The saturation field of the Hubbard model on a chain with triangles, four-rings and four sites per cell

Spin-½ electrons move on an infinite one-dimensional lattice with sites A, B, C and D in each cell. Each cell's bonds, with the far end's cell offset in brackets, are of five types:
  α: A–B, A–C
  β: B–C
  γ: B–D, C–D
  δ: B–B(1), C–C(1)
  ζ: D–D(1)
Coordination numbers are 2 for A, 5 for B and C, and 4 for D.

  H = −Σ_bonds t T_ij + Σ_sites U d_i,

with T_ij = Σ_σ (c†_iσ c_jσ + h.c.), n_i = n_i↑ + n_i↓ and d_i = n_i↑ n_i↓. Here t = 1 and U = 8. There is n = 1 electron per site. A field adds −ω times the total Sᶻ. What is the least ω = ω_c at which the state with all spins up is a ground state?

Bounds are rounded outwards (lower ones down, upper ones up), and Lanczos's values of Δ up. Percentages come from the printed bounds.

A lower bound on ω_c. The polarized state cannot hop, and is an eigenstate of H with energy 0 per site. If one flipped spin changes H by Δ, a dilute gas of them wins for ω < −Δ. Apply S⁻_B − S⁻_C, summed over the cells R with phase exp(ikR) at k = π. Lanczos's recursion from this state has the diagonal elements 0, 8, 8, 8, 8 and squared couplings 16, 18.5, 1091/74, ≈12.582. Numbers marked ≈ are rounded from exact fractions, which the later steps use. Two vectors give Δ = 4 − √(16 + 16) ≤ −1.6568, and further ones −1.9713, −2.0325 and −2.0430.
A larger basis has every configuration, up to translation, that H reaches in a few steps from a flip within one site. With 144 of them, the lowest Δ is about −1.017 at k = 0, −1.076 at π/6, −1.249 at π/3, −1.518 at π/2, −1.786 at 2π/3, −1.976 at 5π/6 and −2.045 at π. At k = π the proved bounds are:
steps | configurations | ω_c is at least
1 | 20 | 1.6925
2 | 48 | 2.0029
3 | 80 | 2.0402
4 | 112 | 2.0446
6 | 176 | 2.0451
Going on to 368 configurations adds nothing at this precision.
The flip can also fall apart. A hole at k = π changes H by at most −3.2360, and a distant down electron at k = 0 by at most 3.6766, which together prove nothing.

An upper bound. Spread the terms of one cell of H − ωSᶻ − μ Σ n_i over equivalent places in a cluster operator h, or in several (I, II, …). The whole is then a positive sum of symmetric copies of these, so if all spins up is lowest in each, it is an exact ground state. The table has the least ω for which this was proved, with each type of term's total shared equally and with the shares optimized. In equal sharing, each of several clusters counts once for every symmetric copy that it has per cell. The equivalent sites are B ~ C. Sites are named by position, so B1 is site B of cell 1.
row | sites | bonds | equal weights | optimized | excess over 2.0451 | seconds
(a) | A0 B0 C0; B0 D0 B1; B0 D0 D1 | 2α 1β; 1γ 1δ; 1γ 1ζ | 11.672 | 4.374 | 114% | 0.3
(b) | A0 B0 C0; B0 D0 D1; A0 B0 B1 | 2α 1β; 1γ 1ζ; 1α 1δ | 11.194 | 4.703 | 130% | 0.5
(c) | A0 B0 C0 D0; B0 D0 B1 D1 | 2α 1β 2γ; 2γ 1δ 1ζ | 4.240 | 3.796 | 86% | 0.2
(d) | A0 B0 C0 D0 D1; A0 B0 C0 D0 B1 | 2α 1β 2γ 1ζ; 2α 1β 2γ 1δ | 5.552 | 3.215 | 57% | 0.9
(e) | A0 B0 C0 D0 B1; D0 B1 C1 D1 D2 | 2α 1β 2γ 1δ; 1β 2γ 2ζ | 6.523 | 3.135 | 53% | 0.7
(f) | A0 B0 C0 D0 B1 D1 | 2α 1β 3γ 1δ 1ζ | 4.160 | 3.046 | 49% | 0.9
(g) | A0 B0 C0 D0 B1 C1 D1 | 2α 2β 4γ 2δ 1ζ | 2.846 | 2.812 | 37% | 2
(h) | B0 D0 A1 B1 C1 D1 B2 | 2α 1β 3γ 2δ 1ζ | 4.173 | 2.683 | 31% | 3

Row (c), with sites numbered from 1 as listed, has bonds α 12 13, β 23, γ 24 34 in I and γ 12 34, δ 13, ζ 24 in II. At ω = 3.8 and μ = 2.464, take
  h on I = −2(T_12 + T_13)/2 − T_23 − 1.502(T_24 + T_34)/2 + 8 d_1 + 5.69(d_2 + d_3)/2 + 3.965 d_4 − 2.464 n_1 − 2.017(n_2 + n_3)/2 − 0.881 n_4 − 3.8 Sᶻ_1 − 3.068(Sᶻ_2 + Sᶻ_3)/2 − 0.978 Sᶻ_4.
  h on II = −0.498(T_12 + T_34)/2 − 2 T_13 − T_24 + 10.31(d_1 + d_3)/2 + 4.035(d_2 + d_4)/2 − 2.911(n_1 + n_3)/2 − 1.583(n_2 + n_4)/2 − 4.532(Sᶻ_1 + Sᶻ_3)/2 − 2.822(Sᶻ_2 + Sᶻ_4)/2.
All spins up has −9.285 and −8.171. With Sᶻ lower by ½, 1, 3/2, … the lowest levels exceed that by about 0.66, 0.001, 0.03, 0.97, 2.23, 3.30, 6.91, 7.85 on I; 0.29, 0.002, 0.42, 0.26, 1.94, 2.87, 5.60, 7.35 on II. So ω_c ≤ 3.8. The table's 3.796 has a separate certificate, not shown, with less rounded coefficients.

Row (f) has bonds α 12 13, β 23, γ 24 34 56, δ 25, ζ 46. At ω = 3.05 and μ = 3.965, take
  h = −1.14 T_12 − 0.86 T_13 − T_23 − 1.06 T_24 − 0.799 T_34 − 0.141 T_56 − 2 T_25 − T_46 + 8 d_1 + 11.875 d_2 + 0.55 d_3 + 3.575 d_5 + 7.363 d_4 + 0.637 d_6 − 3.965 n_1 − 5.561 n_2 − 0.399 n_3 − 1.97 n_5 − 3.326 n_4 − 0.639 n_6 − 3.05 Sᶻ_1 − 3.043 Sᶻ_2 − 1.211 Sᶻ_3 − 1.846 Sᶻ_5 − 2.005 Sᶻ_4 − 1.045 Sᶻ_6.
All spins up has −21.96. The levels exceed that by about 0.0008, 0.003, 0.29, 0.32, 0.74, 1.23, 3.14, 3.97, 6.26, 7.13, 10.73, 12.20. So ω_c ≤ 3.05. The table's 3.046 has a separate certificate.

Row (h) is best, and equal weights reach only 2.846. Result: 2.0451 ≤ ω_c ≤ 2.683. So no larger complex can lie more than 0.6379 per flip below the best of the trial states. The upper bound comes from row (h), by a separate certificate that is not shown.